The one-dimensional soft-Coulomb model of H₄²⁺

Two electrons on a continuous line repel by w(r) = 1/√(r² + 0.25), in atomic units. Fixed nuclei of charges 1, 1, 1 and 1 at x = −3, −1, 1 and 3 attract each with v(x) = −1/√((x + 3)² + 0.25) − 1/√((x + 1)² + 0.25) − 1/√((x − 1)² + 0.25) − 1/√((x − 3)² + 0.25). E is the lowest singlet, and E′ the lowest triplet. Nuclear repulsion is not included.

Bounds, including those on v, orbital energies and Onsager's cost, are rounded outwards (lower ones down, upper ones up). Gaps come from the printed numbers.

Cutting the line at ±8 with Neumann conditions can only lower E, and v ≥ −0.544 outside. With one or two electrons out there, their repulsion dropped and the rest bounded as below, the energy is at least −2.672 − 0.544 = −3.216 or −2 × 0.544 = −1.088. So a lower bound for |x| < 8 holds on the whole line, up to −3.216.

At the nuclei, v(1) = −1/√16.25 − 1/√4.25 − 2 − 1/√4.25 = −3.218 and v(3) = −1/√36.25 − 1/√16.25 − 1/√4.25 − 2 = −2.899. Inside the cuts, orbitals 1 to 5 have energies of at least −2.672, −2.388, −2.046, −1.758, −1.091. Dropping w gives E ≥ −2 × 2.672 = −5.344.

Onsager: w is positive definite, so the two electrons with countercharges 0.3, 0.5, 0.5 and 0.3 at −3, −1, 1 and 3 have energy ≥ 0, self-terms included. In place of their repulsion, v becomes −0.7/√((x + 3)² + 0.25) − 0.5/√((x + 1)² + 0.25) − 0.5/√((x − 1)² + 0.25) − 0.7/√((x − 3)² + 0.25), at a cost of ½(2 + 0.3² + 0.5² + 0.5² + 0.3²)w(0) + 0.55w(2) + 0.3w(4) + 0.09w(6) ≤ 3.037. The new levels inside the cuts give E ≥ −2 × 1.493 − 3.037 = −6.023, worse than dropping w.

A preliminary trial state gives E ≤ −4.72. Bazley's inequality w ≥ P[P(w + c)⁻¹P]⁻¹P − c holds for any projection P and shift c > 0. If P keeps the orbital products with energy under the cutoff −4.72 + c, all others stay at or above −4.72, and a finite matrix gives the bound. For the orbitals (1,1) alone, ⟨w⟩ ≈ 0.899 would become 1/1.146 − 0.2 ≈ 0.673 at c = 0.2. The cutoff −4.52 keeps (1,1), (1,2), (1,3) and (2,2), where 1/(w + 0.2) ≈ [[1.146, 0, −0.321, −0.356], [0, 1.068, 0, 0], [−0.321, 0, 1.534, 0.404], [−0.356, 0, 0.404, 1.526]]. From unrounded entries and orbital energies, H becomes [[−4.568, 0, 0.154, 0.186], [0, −4.322, 0, 0], [0.154, 0, −4.192, −0.156], [0.186, 0, −0.156, −4.234]], which gives −4.731. The best trial state's main configurations in the first eight orbitals have these uncertified weights.
orbitals | energy | in that matrix's lowest state | in the best trial state
(1,1) | −2 × 2.672 = −5.344 | 0.6893 | 0.6569
(2,2) | −2 × 2.388 = −4.776 | 0.1805 | 0.1961
(1,3) | −2.672 − 2.046 = −4.718 | 0.1302 | 0.1449
(3,3) | −2 × 2.046 = −4.092 | left out | 0.0007
(2,4) | −2.388 − 1.758 = −4.146 | left out | 0.0006
(1,5) | −2.672 − 1.091 = −3.763 | left out | 0.0002
all others | – | under 0.0005 | 0.0006

Rayleigh–Ritz with walls at ±8 gives upper bounds, and gaps are relative to w's effect, 0.618.
c | cutoff | Neumann states | lower | upper | gap | time
0.2 | −4.52 | 4 | −4.7306 | −4.7230 | 1.2% | 40 ms
1.5 | −3.22 | 14 | −4.7270 | −4.7250 | 0.32% | 40 ms
3 | −1.72 | 40 | −4.72643 | −4.72582 | 0.099% | 40 ms
10 | 5.28 | 196 | −4.726231 | −4.726191 | 0.0065% | 80 ms
30 | 25.28 | 617 | −4.7262209 | −4.7262186 | 0.00037% | 0.48 s
At the fixed cutoff 5.28, c = 0.5 gives −4.726466, c = 5 gives −4.726262, c = 10 gives −4.726231 and c = 11 gives only the omitted states' 5.28 − 11 = −5.72. Altogether −4.7262209 ≤ E ≤ −4.7262186.

The same method encloses the other state.
state | bound without w (inside the cuts) | main orbitals and weight | lower | upper | minus E
lowest triplet | −5.060 | (1,2), 94% | −4.687884 | −4.687865 | [0.0383346, 0.0383559]

Moving the four nuclei gives:
spacings | nuclear repulsion | that plus E | E′ − E
1, 1, 1 | 3w(1) + 2w(2) + w(3) = 3.9822 | [−2.66966, −2.66964] | [0.35821, 0.35824]
1.5, 1.5, 1.5 | 3w(1.5) + 2w(3) + w(4.5) = 2.7758 | [−2.70456, −2.70454] | [0.11156, 0.11158]
2, 2, 2 | 3w(2) + 2w(4) + w(6) = 2.11744365 | [−2.6087773, −2.6087749] | [0.0383346, 0.0383559]
2.5, 2.5, 2.5 | 3w(2.5) + 2w(5) + w(7.5) = 1.7077 | [−2.50266, −2.50265] | [0.01456, 0.01458]
3.5, 3.5, 3.5 | 3w(3.5) + 2w(7) + w(10.5) = 1.2286 | [−2.35956, −2.35955] | [0.00245, 0.00247]
So along this path the total has a local minimum between (1, 1, 1) and (2, 2, 2).